The curvature of the energy in N for the spin-1/2 XXZ model on a tree of five sites

The bonds ⟨ij⟩ are 1–2, 2–3, 2–4, 4–5. H = Σ J [SᵢˣSⱼˣ + SᵢʸSⱼʸ + Δ SᵢᶻSⱼᶻ], in the sector whose total Sᶻ is N below its maximum. With E(N) the lowest eigenvalue, is G = E(N + 1) + E(N − 1) − 2E(N) positive?
  (a) N = 2; J = 4; Δ = −1/2
  (b) N = 2; J = 4; Δ = 1

Bounds are rounded outwards (lower ones down, upper ones up). Percentages come from the rounded numbers as printed.

(a) Take N = 1. Turn sites 2 and 5 by π about z, which reverses the sign of the transverse terms (Marshall). No off-diagonal element is positive, so by Perron–Frobenius some ground state is nonnegative and has every symmetry. Up to the site permutation (1 3), the amplitudes (with their weights) are ψ₁ on ↓↑↑↑↑ (2), ψ₂ on ↑↓↑↑↑ (1), ψ₃ on ↑↑↑↓↑ (1), ψ₄ on ↑↑↑↑↓ (1). The weight w counts the configurations that share an amplitude. H is symmetric for the squared norm Σ wψ², and ⟨H⟩ = Σ wψ(Hψ)/Σ wψ². On the amplitudes, H acts as
  (Hψ)₁ = −ψ₁ − 2ψ₂
  (Hψ)₂ = −4ψ₁ + ψ₂ − 2ψ₃
  (Hψ)₃ = −2ψ₂ − 2ψ₄
  (Hψ)₄ = −2ψ₃ − ψ₄
For any positive ψ, the lowest level is a weighted average of the entry-by-entry ratios Hψ/ψ, as the overlap of ψ with that nonnegative ground state shows. So the least ratio is a lower bound (Barta), while ⟨H⟩ is an upper bound. ψ = (22, 30, 27, 20) gives Hψ = (−82, −112, −100, −74), with ratios of about −3.73, −3.73, −3.70, −3.7. The least gives E(1) ≥ −56/15 ≥ −3.7334, and ⟨H⟩ = (−3608 − 3360 − 2700 − 1480)/(968 + 900 + 729 + 400) = −3716/999 ≤ −3.7197.

Take N = 2. The amplitudes (with their weights) are ψ₁ on ↓↓↑↑↑ (2), ψ₂ on ↓↑↓↑↑ (1), ψ₃ on ↓↑↑↓↑ (2), ψ₄ on ↓↑↑↑↓ (2), ψ₅ on ↑↓↑↓↑ (1), ψ₆ on ↑↓↑↑↓ (1), ψ₇ on ↑↑↑↓↓ (1). Now
  (Hψ)₁ = −2ψ₂ − 2ψ₃
  (Hψ)₂ = −4ψ₁
  (Hψ)₃ = −2ψ₁ + ψ₃ − 2ψ₄ − 2ψ₅
  (Hψ)₄ = −2ψ₃ − 2ψ₆
  (Hψ)₅ = −4ψ₃ + ψ₅ − 2ψ₆
  (Hψ)₆ = −4ψ₄ − 2ψ₅ + 2ψ₆ − 2ψ₇
  (Hψ)₇ = −2ψ₆ − ψ₇
ψ = (26, 23, 36, 33, 40, 39, 22) gives Hψ = (−118, −104, −162, −150, −182, −178, −100), with ratios of about −4.54, −4.52, −4.5, −4.55, −4.55, −4.56, −4.55. The least gives E(2) ≥ −178/39 ≥ −4.5642, and ⟨H⟩ = (−6136 − 2392 − 11664 − 9900 − 7280 − 6942 − 2200)/(1352 + 529 + 2592 + 2178 + 1600 + 1521 + 484) ≤ −4.5352.

Take N = 3. The amplitudes (with their weights) are ψ₁ on ↓↓↓↑↑ (1), ψ₂ on ↓↓↑↓↑ (2), ψ₃ on ↓↓↑↑↓ (2), ψ₄ on ↓↑↓↓↑ (1), ψ₅ on ↓↑↓↑↓ (1), ψ₆ on ↓↑↑↓↓ (2), ψ₇ on ↑↓↑↓↓ (1). Now
  (Hψ)₁ = −ψ₁ − 2ψ₄
  (Hψ)₂ = −2ψ₃ − 2ψ₄
  (Hψ)₃ = −2ψ₂ + ψ₃ − 2ψ₅ − 2ψ₆
  (Hψ)₄ = −2ψ₁ − 4ψ₂ + 2ψ₄ − 2ψ₅
  (Hψ)₅ = −4ψ₃ − 2ψ₄ + ψ₅
  (Hψ)₆ = −2ψ₃ − 2ψ₇
  (Hψ)₇ = −4ψ₆
ψ = (22, 33, 36, 39, 40, 26, 23) gives Hψ = (−100, −150, −162, −178, −182, −118, −104), with ratios of about −4.55, −4.55, −4.5, −4.56, −4.55, −4.54, −4.52. The least gives E(3) ≥ −178/39 ≥ −4.5642, and ⟨H⟩ = (−2200 − 9900 − 11664 − 6942 − 7280 − 6136 − 2392)/(484 + 2178 + 2592 + 1521 + 1600 + 1352 + 529) ≤ −4.5352.

Hence G ≥ −4.5642 − 3.7334 − 2·(−4.5352) = 0.7728 and G ≤ −4.5352 − 3.7197 − 2·(−4.5642) = 0.8735, a range of 12% of the uncertified numerical value 0.816. So G > 0, and at any chemical potential μ strictly between −0.8018 and −0.029, E − μN is lower at N = 2 than at 1 or 3.

(b) Take N = 1. Up to the site permutation (1 3), the amplitudes (with their weights) are ψ₁ on ↓↑↑↑↑ (2), ψ₂ on ↑↓↑↑↑ (1), ψ₃ on ↑↑↑↓↑ (1), ψ₄ on ↑↑↑↑↓ (1). Now
  (Hψ)₁ = 2ψ₁ − 2ψ₂
  (Hψ)₂ = −4ψ₁ − 2ψ₂ − 2ψ₃
  (Hψ)₃ = −2ψ₂ − 2ψ₄
  (Hψ)₄ = −2ψ₃ + 2ψ₄
ψ = (7, 22, 12, 4) gives Hψ = (−30, −96, −52, −16), with ratios of about −4.29, −4.36, −4.33, −4. The least gives E(1) ≥ −48/11 ≥ −4.3637, and ⟨H⟩ = (−420 − 2112 − 624 − 64)/(98 + 484 + 144 + 16) = −230/53 ≤ −4.3396.

Take N = 2. The amplitudes (with their weights) are ψ₁ on ↓↓↑↑↑ (2), ψ₂ on ↓↑↓↑↑ (1), ψ₃ on ↓↑↑↓↑ (2), ψ₄ on ↓↑↑↑↓ (2), ψ₅ on ↑↓↑↓↑ (1), ψ₆ on ↑↓↑↑↓ (1), ψ₇ on ↑↑↑↓↓ (1). Now
  (Hψ)₁ = −2ψ₂ − 2ψ₃
  (Hψ)₂ = −4ψ₁
  (Hψ)₃ = −2ψ₁ − 2ψ₃ − 2ψ₄ − 2ψ₅
  (Hψ)₄ = −2ψ₃ − 2ψ₆
  (Hψ)₅ = −4ψ₃ − 2ψ₅ − 2ψ₆
  (Hψ)₆ = −4ψ₄ − 2ψ₅ − 4ψ₆ − 2ψ₇
  (Hψ)₇ = −2ψ₆ + 2ψ₇
ψ = (5, 3, 15, 13, 23, 33, 7) gives Hψ = (−36, −20, −112, −96, −172, −244, −52), with ratios of about −7.2, −6.67, −7.47, −7.38, −7.48, −7.39, −7.43. The least gives E(2) ≥ −172/23 ≥ −7.4783, and ⟨H⟩ = (−360 − 60 − 3360 − 2496 − 3956 − 8052 − 364)/(50 + 9 + 450 + 338 + 529 + 1089 + 49) = −3108/419 ≤ −7.4176.

Take N = 3. The amplitudes (with their weights) are ψ₁ on ↓↓↓↑↑ (1), ψ₂ on ↓↓↑↓↑ (2), ψ₃ on ↓↓↑↑↓ (2), ψ₄ on ↓↑↓↓↑ (1), ψ₅ on ↓↑↓↑↓ (1), ψ₆ on ↓↑↑↓↓ (2), ψ₇ on ↑↓↑↓↓ (1). Now
  (Hψ)₁ = 2ψ₁ − 2ψ₄
  (Hψ)₂ = −2ψ₃ − 2ψ₄
  (Hψ)₃ = −2ψ₂ − 2ψ₃ − 2ψ₅ − 2ψ₆
  (Hψ)₄ = −2ψ₁ − 4ψ₂ − 4ψ₄ − 2ψ₅
  (Hψ)₅ = −4ψ₃ − 2ψ₄ − 2ψ₅
  (Hψ)₆ = −2ψ₃ − 2ψ₇
  (Hψ)₇ = −4ψ₆
ψ = (7, 13, 15, 33, 23, 5, 3) gives Hψ = (−52, −96, −112, −244, −172, −36, −20), with ratios of about −7.43, −7.38, −7.47, −7.39, −7.48, −7.2, −6.67. The least gives E(3) ≥ −172/23 ≥ −7.4783, and ⟨H⟩ = (−364 − 2496 − 3360 − 8052 − 3956 − 360 − 60)/(49 + 338 + 450 + 1089 + 529 + 50 + 9) = −3108/419 ≤ −7.4176.

Hence G ≥ −7.4783 − 4.3637 − 2·(−7.4176) = 2.9932 and G ≤ −7.4176 − 4.3396 − 2·(−7.4783) = 3.1994, a range of 6.7% of the numerical value 3.078. So G > 0, and at any chemical potential μ strictly between −3.0539 and −0.0607, E − μN is lower at N = 2 than at 1 or 3.